Extending a lower bound as orbitals are added: 4 electrons in 4 orbitals of the cation [CH+]=C=S with its C1–C2 bond stretched to 1.85 Å

The cation C₂HS⁺ (SMILES [CH+]=C=S, with its heavy atoms numbered from the left), with its C1–C2 bond stretched from 1.23 to 1.85 Å. It lies along z. Bond lengths in Å: C2–S 1.61. We keep 4 electrons in 4 localized RHF/cc-pVDZ orbitals, and freeze the other 24. Filled in the mean field: 1 = px(C1), 2 = πx(C2–S). Empty: 3 = py(C1), 4 = πx*(C2–S).

Let a_p and b_p remove an up and a down electron from orbital p, and E_pq = a_p†a_q + b_p†b_q. Then H = Σ h_pq E_pq + ½ Σ (pq|rs) (E_pq E_rs − δ_qr E_ps) is defined by these rounded integrals, with h_pq = h_qp and (pq|rs) = (qp|rs) = (rs|pq). Any others are set to zero. That can drop small repulsion integrals, apart from their mean field, which we add to h. With that and the rounding, this H is only a model of the active space. Energies are in millihartree.
h11 = −1481, h22 = −1515, h33 = −1468, h44 = −1340, h12 = −46, h14 = −7, h24 = −69
(11|11) = 501, (11|22) = 194, (11|33) = 496, (11|44) = 295, (22|22) = 434, (22|33) = 176, (22|44) = 370, (33|33) = 611, (33|44) = 270, (44|44) = 453
(12|12) = 9, (13|13) = 26, (14|14) = 60, (24|24) = 94, (34|34) = 4
(11|14) = −87, (11|24) = 56, (22|12) = 2, (22|14) = 59, (22|24) = −30, (33|12) = −3, (33|14) = −96, (33|24) = 49, (44|12) = 27, (44|14) = 57, (44|24) = 75
(12|14) = 13, (12|24) = 25, (13|23) = −2, (13|34) = −10, (14|24) = 12

We have numbered the empty orbitals roughly in order of falling occupation, from a preliminary diagonalization of the whole active space. We begin with orbitals 1 to 3, dropping every term of H that has another, and then bring back orbital 4. H, E₀, the operators and the sums over orbitals always refer to the orbitals kept so far.

E₀ is the lowest energy of this finite-basis H for 4 electrons with total spin 0. ⟨H⟩ is linear in the moments γ_pq = ⟨E_pq⟩ and Γ(pq|rs) = ⟨E_pq E_rs⟩ − δ_qr γ_ps, the spin-free one- and two-electron reduced density matrices (RDMs). As H is real, we can take the state to be real, with γ_pq = γ_qp and Γ(pq|rs) = Γ(rs|pq) = Γ(qp|sr). Minimizing ⟨H⟩ over all values of the moments that meet a chosen set of necessary conditions is a semidefinite program, and gives a lower bound (the variational 2-RDM method, or bootstrap).

Our operators are the excitations E_pq, the triplet excitations M_pq = √6 b_p†a_q, the singlet pairs S_pq = b_q a_p + b_p a_q, the triplet pairs T_pq = √6 a_q a_p, the hole pairs S† and T†, and c_p = √2 a_p and c†. The square roots only clear fractions. Averaging a state over all directions of its spin leaves γ and Γ unchanged, so we always do so, for trial states too. Then γ and Γ determine the averages of our operators' products. Normal ordering gives
⟨E_pq†E_rs⟩ = δ_pr γ_qs + Γ(qp|rs)
⟨M_pq†M_rs⟩ = 3δ_pr γ_qs − Γ(qp|rs) − 2Γ(qs|rp)
⟨S_pq†S_rs⟩ = Γ(pr|qs) + Γ(ps|qr)
For holes, add 2δ_pq w_rs + 2δ_rs w_pq − δ_ps w_rq − δ_rq w_ps to each Γ(pq|rs), where w = δ − γ.

The N-representability conditions that we impose are:
- Sum rules, two for the number of electrons and one for the total spin: Σ γ_pp = 4, Σ_r Γ(pq|rr) = 3γ_pq and Σ_r Γ(pr|rq) = 0.
- Box bounds: 0 ≤ γ_pp ≤ 2, 0 ≤ Γ(pp|qq) ≤ 4, and any other γ is within ±1 and Γ within ±2.
- ⟨A†A⟩ ≥ 0 for each single operator A above.
- The square O†O has ⟨O†O⟩ ≥ 0 for every real combination O of the operators in a chosen basis, so that their moment matrix ⟨A†B⟩ is positive semidefinite. It has a block for each type of operator, and the constant 1 counts as type E. Complete blocks give the P (S, T), Q (S†, T†) and G (E, M) conditions. With only two holes, as at the start, Q alone would already be exact.

This H is small enough to diagonalize, so we do that first. To make a trial state, we take the main kets of the exact lowest state, and optimize and round their amplitudes. This trial state, which we don't normalize, gives an upper bound. In its kets, pq creates the singlet pair a_p†b_q† + a_q†b_p†, and pp creates a_p†b_p†.
ψ = 200|11 22⟩ − 65|22 33⟩ − 7|12 33⟩
Its energy is U ≈ −4307.556, and its correlation energy, counted from its first ket, is 8.6. The orbitals hold 1.81, 2.00 and 0.20 electrons, each rounded separately. By the gap we mean U minus the lower bound, and by a gain or loss a rise or fall of the lower bound. We also solve with complete blocks beforehand, and use that bound and E₀ to judge our progress and decide when to stop.

We start with the operators that come nearest to annihilating ψ, those whose ⟨A†A⟩ in ψ is under 0.3 times its average over all states with this number and spin:
Block E: E12, E13, E21, E23, E33
Block M: M11, M21, M22, M23, M33
Block S: S13, S23, S33
Block S†: all but S11† and S33†
Block T: T13, T23
Block c: c3
Block c†: c1†, c2†
The bound is then −4359.0.

At each step we look for single operators or small groups that would rule out the current minimizer, and shortlist them, mainly by cheap estimates that use ψ. We try each candidate by solving again, and keep the one that raises the bound most per operator. Those that we show or work through are picked afterwards: the winner, and a sample that favours large gains and violations. Choices are made before rounding, and ties or very near ties are broken arbitrarily. Gains, losses and computed bounds follow from the rounded gaps, so a very small gain or loss shows as zero. Moments, matrix entries, weights and other diagnostics are each rounded from unrounded values, so they can disagree in the last digits, or show as zero when small. Numbers are computed in floating point unless they are called proved. Proved bounds are rounded outwards, and the windows between them come from the printed numbers, as do percentages. By the minimizer we mean the optimal moments, taken near their analytic centre if they aren't unique.

The dual solution is a certificate: it writes ⟨H⟩ as the bound plus nonnegative terms, such as weighted squares. A term's slack is its value in ψ, so the slacks add up to the gap and show where the bound, or ψ, falls short. In a tight certificate, an operator's square can therefore have a large weight only if the operator nearly annihilates ψ. A certificate's split into squares isn't unique, so squares that we quote in different places can come from different splits.

Step 1. The gap is 51.4. We try 9 candidates, and show 8.
Slack in each block or other part of the certificate, leaving out any that rounds to zero: box bounds 45, single operators 5, S 1.
Terms with most slack, taking at most one from each block: 26(2 + Γ(13|13)) has 37; 4.0(2 − Γ(13|23)) has 8.
(a) The minimizer has Γ(13|13) = −2 (−0.59 in ψ; coefficient 26 in ⟨H⟩, counting every term with this moment), Γ(11|11) = 2 and Γ(33|33) = 0. For O = S33 + 0.6 S11,
⟨O†O⟩ = 2Γ(33|33) + 0.72Γ(11|11) + 2.4Γ(13|13) = 0.00 + 1.44 − 4.80 = −3.36, against 0.28 in ψ.
Adding S11 would constrain Γ(13|13), whose box-bound term has slack 37. It gains 43.5.
(b) The minimizer has Γ(13|23) = 2 (0.06 in ψ; coefficient −4 in ⟨H⟩), γ11 = 2, γ33 = 0, Γ(13|31) = 0 and Γ(23|32) = 0. For O = E23 − 0.6 E31,
⟨O†O⟩ = [γ33 + Γ(23|32)] + 0.36[γ11 + Γ(13|31)] − 1.2Γ(13|23) = 0.00 + 0.72 − 2.40 = −1.68, against 0.58 in ψ.
Adding E31 would constrain Γ(13|13) and Γ(13|23), whose box-bound terms have slack 37 + 8 = 45. It gains 9.6.
(c) The minimizer has Γ(11|33) = 0 and Γ(22|33) = 0. For O = M23 + 0.6 M31,
⟨O†O⟩ = [3γ33 − 2Γ(22|33) − Γ(23|32)] + 0.36[3γ11 − 2Γ(11|33) − Γ(13|31)] − 3.6Γ(13|23) = 0.00 + 2.16 − 7.20 = −5.04, against 1.7 in ψ.
Adding M31 would constrain Γ(13|23), whose box-bound term has slack 8. It gains 7.9.
Gains from other candidates: E32 → 4.0; M13 and M31 → 51.3; S12 → 7.8; S11† and S33† → 51.4; S33† → 7.9.
We keep S11, which takes a singlet pair from px(C1). To see why S33 and S11 go together, note that S33|22 33⟩ = S11|11 22⟩. These kets have amplitudes −65 and 200 in ψ, so they cancel in S33 + 0.33 S11. Its square averages to 0.0089 in ψ, against 0.39 for S33 alone. The new certificate has S11 in the square of S33 + 0.33 S11, with weight 20, and its cross terms with S11 supply all of the coefficient 26 of Γ(13|13) in ⟨H⟩.

Step 2. The gap is 7.93. We try 7 candidates.
The off-diagonal moments that lower the minimizer's energy most, relative to ψ, are Γ(13|23) = 2 (0.06 in ψ; coefficient −4 in ⟨H⟩).
As a check, we then solve for each operator not yet in block E, with these gains: the constant → 0.00; E11 → 0.00; E22 → 0.00; E31 → 7.73; E32 → 5.55.
And for each not yet in block M: M12 → 0.00; M13 → 0.00; M31 → 7.72; M32 → 0.00.
And for each not yet in block S: S12 → 7.91; S22 → 0.00.
And for each not yet in block S†: S11† → 0.00; S33† → 7.72.
The best of these is also the best of our candidates. We keep S12, which takes a singlet pair from px(C1) and πx(C2–S).

With 2 operators added, the gap is 0.017. We stop here, and accept this gap against the 0.000 that complete blocks would leave. We try removing each operator in turn, and drop 14 that add little. We keep these, with a gap of 0.017:
Block E: E12, E21, E33
Block S: S11, S12, S33
Block S†: all but S11† and S33†

The sum-of-squares certificate for the conditions that we chose, rounded to rational numbers and verified in exact arithmetic, proves E₀ ≥ −4307.573.

With the trial state, we have proved −4307.573 ≤ E₀ ≤ −4307.555, a window of 0.018, or 0.21% of ψ's correlation energy. Our earlier diagonalization gave E₀ ≈ −4307.556, so the lower bound is off by 0.017 and the upper by 0.001.

Now bring back orbital 4, πx*(C2–S). That can lower E₀, so the last lower bound need not hold.

As before, we first diagonalize H, solve with complete blocks, and make a trial state:
ψ = 50|11 22⟩ − 16|22 33⟩ − 7|11 44⟩ − 4|22 44⟩ + 2|11 24⟩ − 2|12 33⟩ + 2|33 44⟩ + |14 33⟩
Its energy is U ≈ −4325.485, and its correlation energy, counted from its first ket, is 26. The orbitals hold 1.80, 1.96, 0.19 and 0.05 electrons.

With the basis that we have, the bound is −7082.

No operator in the basis acts on the new orbital yet. So for as long as box bounds account for over 30% of the gap, we try whole classes of operators that do, and keep the class that gains most per operator if it closes at least a fifth of the gap. The gap is 2757.
Terms with most slack: 197(2 − Γ(14|33)) has 393; 191(2 − Γ(11|14)) has 381.
Off the diagonal, the energy is lowered most by Γ(14|33) = 2 (0.00 in ψ; coefficient −192 in ⟨H⟩), Γ(11|14) = 2 (0.00 in ψ; coefficient −174 in ⟨H⟩) and Γ(24|44) = −2 (−0.01 in ψ; coefficient 150 in ⟨H⟩).
add | gain
E14, E24, E34 | 591
E14, E24, E34, E41, E42, E43, E44 | 1511
E41, E42, E43 | 495
M14, M24, M34 | 2
M14, M24, M34, M41, M42, M43, M44 | 837
M41, M42, M43 | 43
S14, S24, S34, S44 | 1355
S14†, S24†, S34†, S44† | 1684
T14, T24, T34 | 16
T14†, T24†, T34† | 2
We keep S14†, S24†, S34† and S44†.

The gap is 1073.
Off the diagonal, the energy is lowered most by Γ(14|33) = 2 (0.00 in ψ; coefficient −192 in ⟨H⟩), Γ(14|22) = −2 (0.00 in ψ; coefficient 118 in ⟨H⟩) and Γ(11|14) = 1.14 (0.00 in ψ; coefficient −174 in ⟨H⟩).
add | gain
E14, E24, E34 | 240
E14, E24, E34, E41, E42, E43, E44 | 711
E41, E42, E43 | 173
M14, M24, M34 | 0
M14, M24, M34, M41, M42, M43, M44 | 198
M41, M42, M43 | 1
S14, S24, S34, S44 | 349
T14, T24, T34 | 2
T14†, T24†, T34† | 14
We keep E14, E24, E34, E41, E42, E43 and E44.

If a square averages to −v at the minimizer, forcing it up to zero should raise the bound by about kv²/2, where k is its stiffness. A new operator often gains more than that, since it allows other squares too. One extra solve gives the stiffness of every square: 1/k = gᵀ(∇²Φ)⁻¹g, where g is the gradient of that average with respect to the independent moments, and Φ = −μ Σ log det is the interior-point solver's barrier, summed over the blocks and scalar inequalities, at the central path's point with μ = gap/200. These estimates can be a poor guide, so we leave them out at steps where box bounds account for much of the gap, and out of a step's table, or its set of worked examples, if that has an estimate far above the gap.

Step 1. The gap is 362. We try 24 candidates, and show 9.
Terms with most slack: the square of S11 − 0.18 S12 + 0.11 S33 with weight 37 has 124; the square of E41 + 0.94 E44 − 0.83 E33 + 0.59 E14 + … with weight 56 has 109; the square of S13† + 0.59 S34† + … with weight 84 has 51.
(a) The minimizer has Γ(13|43) = 2 (0.01 in ψ; coefficient −20 in ⟨H⟩), Γ(11|44) = 1.86, Γ(14|41) = −0.81 and Γ(33|33) = 0.00. For O = S33 − 0.9 S14,
⟨O†O⟩ = 2Γ(33|33) + 0.81[Γ(11|44) + Γ(14|41)] − 3.6Γ(13|43) = 0.00 + 0.85 − 7.20 = −6.35, against 0.38 in ψ.
Adding S14 would give the enlarged matrix the lowest eigenvalue −3.9, whose eigenvector's square has stiffness 40, which suggests a gain of 304. It gains 84.
(b) The minimizer has γ11 = 1.01, γ33 = 0.99, Γ(13|31) = 0.25 and Γ(34|43) = 0.58. For O = E31 − 0.9 E43,
⟨O†O⟩ = [γ11 + Γ(13|31)] + 0.81[γ33 + Γ(34|43)] − 1.8Γ(13|43) = 1.26 + 1.27 − 3.60 = −1.07, against 1.9 in ψ.
Adding E31 would give eigenvalue −0.67 and stiffness 63, so we expect 14. It gains 13.
(c) The minimizer has Γ(11|11) = 0.02 (1.80 in ψ), Γ(11|14) = 0.94 (0.00 in ψ; coefficient −174 in ⟨H⟩), γ14 = −0.08, γ44 = 0.97, Γ(14|44) = −0.18 and Γ(44|44) = 0.03. For O = E11 − 0.9 E44 − 0.8 E41,
⟨O†O⟩ = [γ11 + Γ(11|11)] + 0.81[γ44 + Γ(44|44)] + 0.64[γ11 + Γ(14|41)] − 1.8Γ(11|44) − 1.6Γ(11|14) + 1.44[γ14 + Γ(14|44)] = 1.03 + 0.81 + 0.13 − 3.35 − 1.50 − 0.37 = −3.25, against 4.7 in ψ.
Adding E11 would give eigenvalue −1.7 and stiffness 77, so we expect 111. It gains 117.
Gains from other candidates: E22 → 84; M13 and M34 → 31; M13, M34 and M43 → 37; M31 and M43 → 31; S22 → 3; S33† → 40.
We keep E11, which counts the electrons in px(C1). The sum E11 + E33 counts the electrons in px(C1) and py(C1) together, and that number fluctuates much less than its parts: its variance is 0.026 in ψ, against 0.35 for E11 alone. The new certificate has E11 in the square of E44 + 0.68 E41 − 0.6 E33 − 0.47 E11 + 0.28 E14 + …, with weight 94, and its cross terms with E11 supply −84 of the coefficient −174 of Γ(11|14) in ⟨H⟩.

Step 2. The gap is 244.8. We try 22 candidates, and show 13.
(a) The minimizer has Γ(14|22) = −1.94 (0.00 in ψ; coefficient 118 in ⟨H⟩) and γ11 = 1.22 (1.80 in ψ). For A = M21 and B = M24,
⟨A†A⟩ = 3γ11 − 2Γ(11|22) − Γ(12|21) = 0
⟨A†B⟩ = 3γ14 − Γ(12|24) − 2Γ(14|22) = 1.74, ⟨B†B⟩ = 3γ44 − 2Γ(22|44) − Γ(24|42) = 1.31
So O = A − 0.7B has ⟨O†O⟩ = −1.8, against 0.16 in ψ.
Adding M21 and M24 would give eigenvalue −1.2 and stiffness 37, so we expect 27. They gain 26.7.
(b) The minimizer has γ14 = −0.35 (0.00 in ψ; coefficient −14 in ⟨H⟩), Γ(14|33) = 0.32 (0.00 in ψ; coefficient −192 in ⟨H⟩), Γ(14|41) = −0.42 (−0.04 in ψ; coefficient 60 in ⟨H⟩), γ33 = 0.82, γ44 = 0.54 and Γ(33|33) = 0.24. For O = E14 − 0.6 E33 + 0.7,
⟨O†O⟩ = [γ44 + Γ(14|41)] + 0.36[γ33 + Γ(33|33)] + 0.49 − 1.2Γ(14|33) + 1.4γ14 − 0.84γ33 = 0.12 + 0.38 + 0.49 − 0.38 − 0.49 − 0.69 = −0.57, against 0.48 in ψ.
Adding the constant would give eigenvalue −0.61 and stiffness 1600, so we expect 298, except that a gain can't exceed the gap. It gains 176.6.
(c) The minimizer has Γ(13|43) = 2 (0.01 in ψ; coefficient −20 in ⟨H⟩) and Γ(11|44) = 0.76. For O = S14 − S33,
⟨O†O⟩ = [Γ(11|44) + Γ(14|41)] + 2Γ(33|33) − 4Γ(13|43) = 0.34 + 0.48 − 8.00 = −7.18, against 0.39 in ψ.
Adding S14 would give eigenvalue −3.8 and stiffness 39, so we expect 282, except that a gain can't exceed the gap. It gains 43.7.
Gains from other candidates: E13 → 30.2; E22 → 176.6; M13 and M34 → 33.1; S24 → 11.4; S44 → 2.6; S11† → 16.2; S33† → 33.4; T12 and T24 → 70.3; T12† and T24† → 63.9; T13† and T34† → 70.3.
We keep the constant.

Step 3. The gap is 68.2. We try 22 candidates, and show 8.
(a) The minimizer has Γ(13|34) = 0.06 (0.00 in ψ; coefficient −20 in ⟨H⟩), Γ(14|41) = 0.15 (−0.04 in ψ; coefficient 60 in ⟨H⟩), Γ(14|33) = 0.08 (0.00 in ψ; coefficient −192 in ⟨H⟩), γ33 = 0.24, γ44 = 0.15, Γ(11|44) = 0.15 and Γ(33|33) = 0.24. For O = M14 + M33,
⟨O†O⟩ = [3γ44 − 2Γ(11|44) − Γ(14|41)] + [3γ33 − 3Γ(33|33)] − 2[2Γ(13|34) + Γ(14|33)] = 0.00 + 0.00 − 0.40 = −0.40, against 0.042 in ψ.
Adding M14 and M33 gains 0.8.
(b) The minimizer has Γ(13|43) = 2 (0.01 in ψ; coefficient −20 in ⟨H⟩) and γ11 = 1.69. For O = S14† − 0.7 S33†,
⟨O†O⟩ = [2 − γ11 − γ44 + Γ(11|44) + Γ(14|41)] + 0.49[4 − 4γ33 + 2Γ(33|33)] − 2.8Γ(13|43) = 0.46 + 1.72 − 5.60 = −3.42, against 1.9 in ψ.
Adding S33† would constrain Γ(13|43), whose box-bound term has slack 40. It gains 26.9.
(c) For O = S14 − S33,
⟨O†O⟩ = [Γ(11|44) + Γ(14|41)] + 2Γ(33|33) − 4Γ(13|43) = 0.30 + 0.48 − 8.00 = −7.22, against 0.39 in ψ.
Adding S14 would constrain Γ(13|43), whose box-bound term has slack 40. It gains 40.0.
Gains from other candidates: E13 → 36.1; E31 → 24.1; M13 and M34 → 37.1; M31 and M43 → 26.7; S44 → 8.7.
We keep S14, which takes a singlet pair from px(C1) and πx*(C2–S). Since S14 takes an electron from the nearly empty πx*(C2–S), it nearly annihilates ψ, and its square averages to only 0.039 there. The new certificate has S14 in the square of S33 + 0.41 S11 − 0.32 S14 − 0.06 S12, with weight 16, and its cross terms with S14 supply all of the coefficient −20 of Γ(13|43) in ⟨H⟩.

Step 4. The gap is 28.16. We try 22 candidates, and show 9.
Terms with most slack: the square of E33 − 0.84 E14 + 0.83 E11 − 1.47 + … with weight 124 has 19.
(a) The minimizer has Γ(33|33) = 0.267 (0.19 in ψ), Γ(23|34) = −0.055 (0.00 in ψ; coefficient 0 in ⟨H⟩), γ33 = 0.269, γ44 = 0.15, Γ(22|44) = 0.16, Γ(24|33) = −0.007 and Γ(24|42) = −0.08. For O = M33 − 0.4 M24,
⟨O†O⟩ = [3γ33 − 3Γ(33|33)] + 0.16[3γ44 − 2Γ(22|44) − Γ(24|42)] + 0.8[2Γ(23|34) + Γ(24|33)] = 0.006 + 0.034 − 0.094 = −0.054, against 0.018 in ψ.
Adding M24 and M33 would give eigenvalue −0.046 and stiffness 5.2, so we expect 0.01. They gain 0.07.
(b) The minimizer has Γ(14|14) = −0.67 (−0.14 in ψ; coefficient 60 in ⟨H⟩), Γ(11|11) = 1.52 (1.80 in ψ), γ11 = 1.67, γ22 = 1.91, Γ(12|12) = −0.01, Γ(22|22) = 1.90, Γ(24|24) = −0.34 and Γ(44|44) = 0. For O = S11† + 0.8 S22† + 0.5 S44†,
⟨O†O⟩ = [4 − 4γ11 + 2Γ(11|11)] + 0.64[4 − 4γ22 + 2Γ(22|22)] + 0.25[4 − 4γ44 + 2Γ(44|44)] + 3.2Γ(12|12) + 2Γ(14|14) + 1.6Γ(24|24) = 0.36 + 0.10 + 0.85 − 0.03 − 1.34 − 0.54 = −0.60, against 0.76 in ψ.
Adding S11† would give eigenvalue −0.39 and stiffness 18, so we expect 1.4. It gains 3.55.
(c) For O = S44 + 0.4 S11,
⟨O†O⟩ = 2Γ(44|44) + 0.32Γ(11|11) + 1.6Γ(14|14) = 0.00 + 0.49 − 1.07 = −0.58, against 0.45 in ψ.
Adding S44 would give eigenvalue −0.89 and stiffness 22, so we expect 8.7. It gains 9.49.
Gains from other candidates: E13 and E31 → 0.74; E31 → 0.09; M14 and M33 → 0.99; M14 and M41 → 6.25; M21, M24 and M33 → 0.22; M21 and M33 → 0.14.
We keep S44, which takes a singlet pair from πx*(C2–S). Since S44 takes an electron from the nearly empty πx*(C2–S), it nearly annihilates ψ, and its square averages to only 0.10 there. The new certificate has S44 in the square of S44 + 0.25 S14 + 0.22 S11 + 0.05 S33 + …, with weight 34, and its cross terms with S44 supply 30 of the coefficient 60 of Γ(14|14) in ⟨H⟩.

Step 5. The gap is 18.67. We try 22 candidates, and show 9.
Slack by part: single operators 0.1, E 10.0, S 5.2, S† 3.4.
Terms with most slack: the square of E33 + 0.83 E11 − 0.75 E14 − 1.57 + … with weight 142 has 7.6; the square of S44 + 0.27 S11 + 0.2 S14 + 0.18 S33 + … with weight 32 has 4.9; the square of S22† + 0.23 S44† + 0.12 S14† − 0.12 S24† + … with weight 87 has 2.9.
add | lowest eigenvector of the enlarged matrix | eigenvalue −v | eigenvector's square in ψ | k | kv²/2 | gain
E31 | 0.9 E34 − 0.4 E43 − 0.09 E31 | −0.013 | 0.054 | 150 | 0.01 | 0.05
M11, M14 | 0.8 M14 − 0.5 M11 | −0.12 | 0.029 | 15 | 0.11 | 0.18
M14, M33 | 0.7 M33 + 0.7 M14 | −0.31 | 0.020 | 8.4 | 0.40 | 0.96
M14, M41 | M14 − 0.2 M41 | −0.16 | 0.080 | 110 | 1.4 | 1.09
M24, M33 | 0.9 M33 − 0.5 M24 | −0.11 | 0.026 | 9.2 | 0.06 | 0.22
S13, S34 | 0.7 S34 − 0.7 S13 | −0.20 | 0.002 | 26 | 0.52 | 1.19
S22 | S44 + 0.2 S22 + 0.2 S11 + 0.1 S14 + … | −0.15 | 0.066 | 450 | 5.1 | 6.99
S11† | 0.7 S22† + 0.5 S11† + 0.5 S12† + 0.3 S44† + … | −0.13 | 0.13 | 85 | 0.72 | 1.75
S11†, S33† | 0.8 S11† + 0.5 S22† + 0.2 S12† + 0.2 S33† + … | −0.25 | 0.062 | 0.24 | 0.01 | 2.54
We keep S22, which takes a singlet pair from πx(C2–S). Note that S44|11 44⟩ = S22|11 22⟩. These kets have amplitudes −7 and 50 in ψ, so they cancel in S44 + 0.14 S22. Its square averages to 0.023 in ψ, against 0.10 for S44 alone. The new certificate has S22 in the square of S44 + 0.41 S14 + 0.18 S22 + 0.15 S11 + …, with weight 56, and its cross terms with S22 supply 39 of the coefficient 94 of Γ(24|24) in ⟨H⟩.

With 16 operators added, the gap is 11.68. We stop here, and accept this gap against the 8.30 that complete blocks would leave. We try removing each operator in turn, and drop S34†, which adds little. The gap is then 11.68.

The sum-of-squares certificate for the conditions that we chose, rounded to rational numbers and verified in exact arithmetic, proves E₀ ≥ −4337.17. These are some of its main squares:
weight | operator | slack
162 | E33 + 0.9 E11 − 0.68 E14 − 1.71 + … | 5.3
150 | S24† − 0.37 S22† + 0.2 S12† + 0.04 S14† + … | 0.2
61 | S22† + 0.19 S44† + 0.13 S14† + 0.12 S12† | 0.7
56 | S44 + 0.39 S14 + 0.18 S22 + 0.17 S11 + … | 2.1
15 | S33 + 0.4 S11 − 0.4 S14 − 0.07 S12 + … | 0.5
The sum E11 + E33 counts the electrons in px(C1) and py(C1) together, and that number fluctuates much less than its parts: its variance is 0.026 in ψ, against 0.34 for E33 alone.

With the trial state, we have proved −4337.17 ≤ E₀ ≤ −4325.48, a window of 11.69, or 45% of ψ's correlation energy. Our earlier diagonalization gave E₀ ≈ −4326.54, so the lower bound is off by 10.63 and the upper by 1.06.

Here is a summary, with the gaps that complete blocks would leave, alone and with the T1 and T2 conditions (⟨O†O + OO†⟩ ≥ 0 for every cubic O):
orbitals | operators kept | gap | with P, Q and G | with T1 and T2 too
3 | 10 | 0.017 | 0.000 | 0.000
4 | 25 | 11.68 | 8.30 | 1.056